Two-electron density-matrix bounds for singlet H₂PB, (8e, 8o)

The model geometry, chosen for the singlet, is Cs, with these bond lengths in Å: B–P 1.95; each P–H 1.44. Angles: H1–P–H2 93°, H1–P–B 84°. H is the Coulomb Hamiltonian of 8 electrons in the 8 natural orbitals of a ¹A′ CASSCF/def2-SVP solution, with 7 inner orbitals (6 a′, 1 a″) kept full. This finite model is defined by its integrals in double precision, and its lower bounds say nothing about the continuum.

Orbitals (Cs labels; main atomic weights):
1 (a′): on P; P 3s 60%, P 3p 28%
2 (a′): σ(P–H); P 3p 56%, H 1s 38%
3 (a″): σ(P–H); H 1s 52%, P 3p 45%
4 (a′): on B; B 2s 74%, B 2p 25%
5 (a″), 6 (a′): B 2p
7 (a″): σ*(P–H); P 3p 54%, H 1s 43%
8 (a′): σ*(P–H); H 1s 47%, P 3p 39%

The determinant Φ with occupations |22220000⟩ lies at −366.3205 hartree. E is H's lowest singlet eigenvalue, in millihartree (mEh) from there, and −E will be called the correlation energy. How closely does each positivity condition bound E, and what does it forbid?

Energy bounds are rounded outwards (lower ones down, upper ones up). The gaps and percentages that follow come from the printed numbers, and are rounded down where marked ≥.

⟨H⟩ is linear in the one- and two-electron density matrices (the moments), so its minimum under conditions that every state obeys is a lower bound, here certified in interval arithmetic. The minimizing moments are called the optimum. With annihilators a, occupations n = a†a and their total N, ⟨B†B⟩ ≥ 0 for any linear combination B of monomials aa (D), a†a† (Q) or a†a (G). For aaa (T1) or a†aa (T2), the three-electron terms cancel in ⟨B†B + BB†⟩ ≥ 0. The moments are spin-invariant, and obey the sum rules ⟨X(N − 8)⟩ = ⟨XS_z⟩ = 0 for X = 1 or a†a. So the 8 electrons form 10 singlet and 18 triplet pairs, as do the 8 holes. The 583 distinct moments fill blocks of these sizes.
operators | A′ | A″
D, Q, spin 0 | 21 | 15
D, Q, spin 1 | 13 | 15
G, spin 0 | 34 | 30
G, spin 1 | 34 | 30
T1, spin 1/2 | 85 | 83
T1, spin 3/2 | 25 | 31
T2, spin 1/2 | 260 | 252
T2, spin 3/2 | 110 | 114

H couples Φ by V = 93 mEh to a function with occupations |22202000⟩ that lies Δ = 408 above it, so those two alone reach about Δ/2 − √(V² + Δ²/4) = −20. Full CI (900 ¹A′ functions) gives a state Ψ with the leading weights |22220000⟩ 0.902, |22202000⟩ 0.035, |22200200⟩ 0.032, |21120011⟩ 0.0087, |22020020⟩ 0.0045, |20220002⟩ 0.0025 and occupations 1.994, 1.976, 1.971, 1.858, 0.076, 0.069, 0.031, 0.024. Ψ proves E ≤ −72.874 and is numerically exact, so a lower bound's gap to that is its own slack. Among cheaper upper bounds, CISD (81 functions) gives −69.0, CISDT (289 functions) gives −69.2 and CISDTQ (611 functions) gives −72.826.

In the ladder, Pauli caps each spin orbital at one electron. An eigenvalue is the least value of a condition's mean square over B with coefficients of norm 1, and the last column has those below −10⁻⁵ of the next two conditions, at each optimum.
conditions | E ≥ | gap | gap over −E | seconds | eigenvalues
D | −2573 | 2500.126 | 3431% | 0.2 | Q −3.0, G −12
D+Pauli | −1793 | 1720.126 | 2360% | 0.2 | Q −1.0, G −4.3
DQ | −562 | 489.126 | 671% | 0.2 | G −1.7, T1 −0.50
DG | −89.58 | 16.706 | 23% | 0.3 | Q −0.028, T1 −0.024
DQG | −84.08 | 11.206 | 15% | 0.4 | T1 −0.015, T2 −0.027
DQG+T1 | −75.92 | 3.046 | 4.2% | 0.9 | T2 −0.0072
DQG+T2 | −73.106 | 0.232 | 0.32% | 4.9 | T1 −0.00006
DQG+T1+T2 | −73.101 | 0.227 | 0.31% | 4.3 | –

D alone lets orbital 4 [on B] hold 3.94 electrons, and Pauli closes 31% of the D gap.

The D+Pauli optimum violates Q, for example on orbital 4 [on B]. For B = a†₄↑a†₄↓, B†B = (1−n₄↑)(1−n₄↓) = 1 − n₄↑ − n₄↓ + n₄↑n₄↓ has the mean 0.071 in Ψ, but −0.999 in that optimum. In all, Q closes 72% of the D+Pauli gap. Imposing this inequality alone gives E ≥ −1619, or 14% of the gain from Q.

The DQ optimum violates G, for example on orbitals 2 [σ(P–H)], 4 [on B], 5 [B 2p] and 7 [σ*(P–H)]. Take B₁ = a†₅↑a₂↓ and B₂ = a†₄↑a₇↓.
rounded mean of | Ψ | DQ
B₁†B₁ = n₂↓(1−n₅↑) = n₂↓ − n₂↓n₅↑ | 0.951 | 0.211
B₂†B₂ = (1−n₄↑)n₇↓ = n₇↓ − n₄↑n₇↓ | 0.002 | −0.021
B₁†B₂ = a†₂↓a₅↑a†₄↑a₇↓ = a†₂↓a†₄↑a₇↓a₅↑ | −0.007 | −0.447
The last column's −0.021 for B₂ is already impossible, and the cross term makes it worse. For B = B₁ + B₂, ⟨B†B⟩ = 0.211 − 0.021 − 2×0.447 = −0.704, against 0.939 in Ψ. In all, G closes 98% of the DQ gap. Imposing this 2×2 block alone gives E ≥ −556, or 1.3% of the gain from G. All of G on these 4 orbitals gives E ≥ −541, or 4.4% of that gain.

The DG optimum violates Q, for example on orbitals 1 [on P], 3 [σ(P–H)] and 7 [σ*(P–H)]. Take B₁ = a†₇↑a†₇↓, B₂ = a†₃↑a†₃↓ and B₃ = a†₁↑a†₁↓.
rounded mean of | Ψ | DG
B₁†B₁ = (1−n₇↑)(1−n₇↓) = 1 − n₇↑ − n₇↓ + n₇↑n₇↓ | 0.978 | 0.976
B₂†B₂ = (1−n₃↑)(1−n₃↓) = 1 − n₃↑ − n₃↓ + n₃↑n₃↓ | 0.008 | 0.008
B₃†B₃ = (1−n₁↑)(1−n₁↓) = 1 − n₁↑ − n₁↓ + n₁↑n₁↓ | 0.002 | 0.005
B₁†B₂ = a₇↓a₇↑a†₃↑a†₃↓ = a†₃↑a†₃↓a₇↓a₇↑ | −0.069 | −0.090
B₁†B₃ = a₇↓a₇↑a†₁↑a†₁↓ = a†₁↑a†₁↓a₇↓a₇↑ | −0.038 | −0.085
B₂†B₃ = a₃↓a₃↑a†₁↑a†₁↓ = a†₁↑a†₁↓a₃↓a₃↑ | 0.004 | −0.001
For B = B₁ + 4B₂ + 5B₃, the last column gives ⟨B†B⟩ = 0.976 + 16×0.008 + 25×0.005 − 8×0.090 − 10×0.085 − 40×0.001 = −0.381, against 0.384 in Ψ. In all, Q closes 33% of the DG gap. Imposing this 3×3 block alone gives E ≥ −89.00, or 11% of the gain from Q. All of Q on these 3 orbitals gives E ≥ −88.76, or 15% of that gain.

The DQG optimum violates T1, for example on orbitals 4 [on B], 5, 6 [B 2p] and 7 [σ*(P–H)]. Take B₁ = a₇↑a₆↓a₆↑, B₂ = a₇↑a₅↓a₅↑ and B₃ = a₇↑a₄↓a₄↑ (braces are anticommutators).
rounded mean of | Ψ | DQG
{B₁†, B₁} = n₆↑n₆↓n₇↑ + (1−n₆↑)(1−n₆↓)(1−n₇↑) = 1 − n₆↑ − n₆↓ − n₇↑ + n₆↑n₆↓ + n₆↑n₇↑ + n₆↓n₇↑ | 0.950 | 0.962
{B₂†, B₂} = n₅↑n₅↓n₇↑ + (1−n₅↑)(1−n₅↓)(1−n₇↑) | 0.947 | 0.955
{B₃†, B₃} = n₄↑n₄↓n₇↑ + (1−n₄↑)(1−n₄↓)(1−n₇↑) | 0.083 | 0.059
{B₁†, B₂} = [n₇↑ + (1−n₇↑)]a†₆↑a†₆↓a₅↓a₅↑ = a†₆↑a†₆↓a₅↓a₅↑ | 0.035 | 0.037
{B₁†, B₃} = [n₇↑ + (1−n₇↑)]a†₆↑a†₆↓a₄↓a₄↑ = a†₆↑a†₆↓a₄↓a₄↑ | −0.175 | −0.183
{B₂†, B₃} = [n₇↑ + (1−n₇↑)]a†₅↑a†₅↓a₄↓a₄↑ = a†₅↑a†₅↓a₄↓a₄↑ | −0.184 | −0.193
For B = B₁ + B₂ + 5B₃, the last column gives ⟨B†B + BB†⟩ = 0.962 + 0.955 + 25×0.059 + 2×0.037 − 10×0.183 − 10×0.193 = −0.294, against 0.452 in Ψ. In all, T1 closes 73% of the DQG gap. Imposing this 3×3 block alone gives E ≥ −84.01, or 0.9% of the gain from T1. All of T1 on these 4 orbitals gives E ≥ −82.05, or 25% of that gain.

The DQG optimum violates T2, for example on orbitals 2 [σ(P–H)], 4 [on B] and 6 [B 2p]. Take B₁ = a†₆↓a₄↑a₂↑ and B₂ = a†₄↓a₆↑a₂↑.
rounded mean of | Ψ | DQG
{B₁†, B₁} = n₂↑n₄↑(1−n₆↓) + (1−n₂↑)(1−n₄↑)n₆↓ = n₆↓ + n₂↑n₄↑ − n₂↑n₆↓ − n₄↑n₆↓ | 0.917 | 0.933
{B₂†, B₂} = n₂↑(1−n₄↓)n₆↑ + (1−n₂↑)n₄↓(1−n₆↑) | 0.044 | 0.028
{B₁†, B₂} = −[n₂↑ + (1−n₂↑)]a†₄↑a†₄↓a₆↓a₆↑ = −a†₄↑a†₄↓a₆↓a₆↑ | 0.175 | 0.183
In the last column the cross term's size exceeds the Cauchy–Schwarz limit √(0.933×0.028) = 0.162. For B = B₁ − 4B₂, ⟨B†B + BB†⟩ = 0.933 + 16×0.028 − 8×0.183 = −0.083, against 0.221 in Ψ. In all, T2 closes 98% of the DQG gap. Imposing this 2×2 block alone gives E ≥ −83.93, or 1.4% of the gain from T2. All of T2 on these 3 orbitals gives E ≥ −83.86, or 2.0% of that gain.

The DQG+T1 optimum violates T2, for example on orbitals 2 [σ(P–H)], 4 [on B] and 5 [B 2p]. Take B₁ = a†₅↓a₅↑a₄↑ and B₂ = a†₄↓a₄↑a₂↑.
rounded mean of | Ψ | DQG+T1
{B₁†, B₁} = n₄↑n₅↑(1−n₅↓) + (1−n₄↑)(1−n₅↑)n₅↓ = n₅↓ + n₄↑n₅↑ − n₄↑n₅↓ − n₅↑n₅↓ | 0.00141 | 0.00120
{B₂†, B₂} = n₂↑n₄↑(1−n₄↓) + (1−n₂↑)(1−n₄↑)n₄↓ | 0.00026 | −0.00005
{B₁†, B₂} = −[n₄↑ + (1−n₄↑)]a†₄↓a†₅↑a₅↓a₂↑ = −a†₄↓a†₅↑a₅↓a₂↑ | −0.00031 | −0.00048
The last column's −0.00005 for B₂ is already impossible, and the cross term makes it worse. For B = B₁ + 2B₂, ⟨B†B + BB†⟩ = 0.00120 − 4×0.00005 − 4×0.00048 = −0.00092, against 0.00121 in Ψ. In all, T2 closes 93% of the DQG+T1 gap. Imposing this 2×2 block alone gains next to nothing. All of T2 on these 3 orbitals gains next to nothing.

The optima's moments, here and above, are uncertified. In this selection, n with no arrow counts both spins, and S is an orbital's spin.
rounded mean of | Ψ | DQG+T1+T2 | DQG+T1 | DQG | DQ
n₁ | 1.994 | 1.994 | 1.992 | 1.983 | 1.454
n₂ | 1.976 | 1.975 | 1.973 | 1.965 | 1.266
n₃ | 1.971 | 1.971 | 1.971 | 1.964 | 1.419
n₄ | 1.858 | 1.858 | 1.855 | 1.855 | 1.001
n₅ | 0.076 | 0.077 | 0.077 | 0.087 | 0.994
n₆ | 0.069 | 0.070 | 0.070 | 0.081 | 0.986
n₇ | 0.031 | 0.032 | 0.035 | 0.036 | 0.446
n₈ | 0.024 | 0.024 | 0.027 | 0.029 | 0.434
a†₅↑a†₅↓a₄↓a₄↑ | −0.184 | −0.184 | −0.184 | −0.193 | −0.009
a†₆↑a†₆↓a₄↓a₄↑ | −0.175 | −0.176 | −0.176 | −0.183 | −0.002
a†₇↑a†₇↓a₃↓a₃↑ | −0.069 | −0.069 | −0.072 | −0.075 | −0.082
S₂·S₃ | −0.008 | −0.008 | −0.007 | −0.008 | 0.003
S₇·S₈ | −0.007 | −0.007 | −0.006 | −0.004 | −0.017

So −73.101 ≤ E ≤ −72.874. CISD provably holds at least 69.0/84.08 ≥ 82.0% of the correlation energy by DQG, and 69.0/73.101 ≥ 94.3% by DQG+T1+T2.